A two-dimensional acceptor with heavy–light hole mixing

In effective atomic units H = ½p² + 0.3[(p_x² − p_y²)σ_x + 2p_xp_yσ_y] − 0.1σ_z − 1/r, with Pauli matrices σ for the two hole subbands. Enclose E, the lowest level with F_z = L_z + σ_z = 0, in the 2D continuum.

Bounds are rounded outwards (lower ones down, upper ones up), and each ε up to which W ≥ 0 is proved is rounded down. Gaps and percentages come from the printed numbers.

The bands' inverse masses are 0.4 and 1.6. At p = 0 the states σ_z = 1, −1 have energies −0.1 and 0.1, so the lowest edge is E₀ = −0.1. The kinetic energy is ½p·Gp for a 4×4 matrix G, whose symmetric choice has eigenvalues −0.2, 1 (×2) and 2.2. The momenta commute, so 0.6iε_abσ_z can be added to G_ab for free, which makes them 0.4 (×3) and 2.8.

The kinetic energy is at least 0.2p², and the sector's lowest Coulomb level has n = 3/2, so E ≥ −1/(2·0.4·1.5²) − 0.1 ≥ −0.6556. From above, the trial function r e^(−λr) with n, m, spin = 3/2, −1, ↑ has ⟨H⟩ = 0.5λ² − (2/3)λ − 0.1, and λ = 0.67 gives E ≤ −0.3222.

To prove E ≥ ε, show that H − ε has no negative eigenvalue. For a share t of the kinetic energy, write H − ε = [t(p² + λ²)/2 − 1/r] + W. The bracket is diagonal in the Sturmians, which are Coulomb functions with the common exponent λ and ⟨1/r⟩ = 1. Its entries are tλn − 1, with n = radial nodes + |m| + ½, so only the first few are negative. W is a sum of squares ‖Xψ‖². Projecting each Xψ on a few Sturmians can only lower it, and leaves a finite matrix (Bazley–Fox).

Take t = 0.39, λ = 1.7 and ε = −0.6636, so that W = ½p·(G − 0.39)p + diag(0.00005, 0.20005). Drop the last term, which is positive. Let c₁ to c₈ be ψ's coefficients on (n, m, spin) = (3/2, 1, ↓), (3/2, −1, ↑), (5/2, 1, ↓), (5/2, −1, ↑), (7/2, 1, ↓), (7/2, −1, ↑), (9/2, 1, ↓), (9/2, −1, ↑). The bracket is nonnegative on all others, and on these it gives
  −0.0055c₁² − 0.0055c₂² + 0.6575c₃² + 0.6575c₄² + 1.3205c₅² + 1.3205c₆² + 1.9835c₇² + 1.9835c₈².
Projected on n ≤ 7/2, the term in p·(G − t)p adds
  0.7773(c₁ + 0.9841c₂ + 0.5761c₃ + 0.5682c₄ − 0.003125c₅ − 0.001729c₇)²
  + 0.02445(c₂ + 0.03950c₃ + 0.5372c₄ + 0.09776c₅ − 0.09933c₆ + 0.05409c₇ − 0.05496c₈)²
  + 1.035(c₃ + 0.9858c₄ + 0.7032c₅ + 0.6972c₆ − 0.003052c₇ + 5.131e-5 c₈)²
  + 0.02910(c₄ + 0.1404c₅ + 0.5647c₆ + 0.1088c₇ − 0.1103c₈)²
  + 1.288(c₅ + 0.9901c₆ + (√15/5)c₇ + 0.7669c₈)²
  + 0.02537(c₆ + (√15/5)c₈)²
  + 0.5143(c₇ + (120/121)c₈)²
  + 0.008465(c₈)².
The sum has the diagonal 0.772, 0.772, 1.95, 1.95, 3.12, 3.12, 3.27, 3.27. Eliminating c₈ down to c₁ gives the pivots 3.27, 2.77, 2.69, 2.01, 1.69, 1.08, 0.625, 0.013. With no negative pivots, E ≥ −0.6636.

Now every square is projected on n ≤ N + 1. The upper bound is Rayleigh–Ritz's on n ≤ N, with its own λ, and both are checked in interval arithmetic.
N | functions | λ | t | lower | upper | gap/binding | seconds, given λ
3/2 | 2 | 1.5 | 0.399 | −0.56732 | −0.5611 | 0.013 | 0.03
5/2 | 4 | 1.5 | 0.399 | −0.567066 | −0.56641 | 0.0014 | 0.03
7/2 | 6 | 1.5 | 0.399 | −0.567005 | −0.566934 | 1.5e-4 | 0.03
11/2 | 10 | 1.5 | 0.399 | −0.5669810 | −0.5669721 | 1.9e-5 | 0.02
15/2 | 14 | 1.5 | 0.399 | −0.5669760 | −0.56697288 | 6.7e-6 | 0.02
21/2 | 20 | 1.5 | 0.399 | −0.5669740 | −0.56697288 | 2.4e-6 | 0.02
29/2 | 28 | 1.5 | 0.399 | −0.56697323 | −0.56697288 | 7.5e-7 | 0.03
The binding energy obeys 0.46697288 ≤ E₀ − E ≤ 0.46697323, and relative gaps use its lower end. The earlier lower bounds fall short of the best upper one by 19% (heaviest mass) and 21% (the worked projection).

At N = 11/2 and λ = 1.5, a small t leaves more Sturmians with tλn < 1, and a large t makes W ≥ 0 fail sooner:
t | 1/(tλ) | W ≥ 0 is proved up to ε = | lower
0.04 | 16.7 | −0.1450 | none found
0.1 | 6.67 | −0.2125 | −0.5722
0.2 | 3.33 | −0.3250 | −0.5694
0.39 | 1.71 | −0.5388 | −0.567055
0.399 | 1.67 | −0.5489 | −0.5669810

The best Ritz function's moments (uncertified), with the first trial's in brackets, are ⟨1/r⟩ ≈ 1.09 (0.447), ⟨r⟩ ≈ 1.24 (2.99), ⟨p²⟩ ≈ 2.68 (0.449) and ⟨σ_z⟩ ≈ 0.227 (1.00).

Other levels, bounded the same way:
sector | level | lower | upper | level − E ≥ | ≤
F_z = 1 | 1 | −2.96318 | −2.96272 | −2.39621 | −2.39574
F_z = 2 | 1 | −0.41523 | −0.41522 | 0.15174 | 0.15176
F_z = −1 | 1 | −2.80690 | −2.80636 | −2.23993 | −2.23938

Varying the coefficient of −σ_z:
coefficient of −σ_z | E₀ | binding at least | at most
0 | 0 | 0.55555 | 0.55557
0.05 | −0.05 | 0.50842 | 0.50844
0.1 | −0.1 | 0.46697 | 0.46698
0.2 | −0.2 | 0.40035 | 0.40038
0.4 | −0.4 | 0.32059 | 0.32061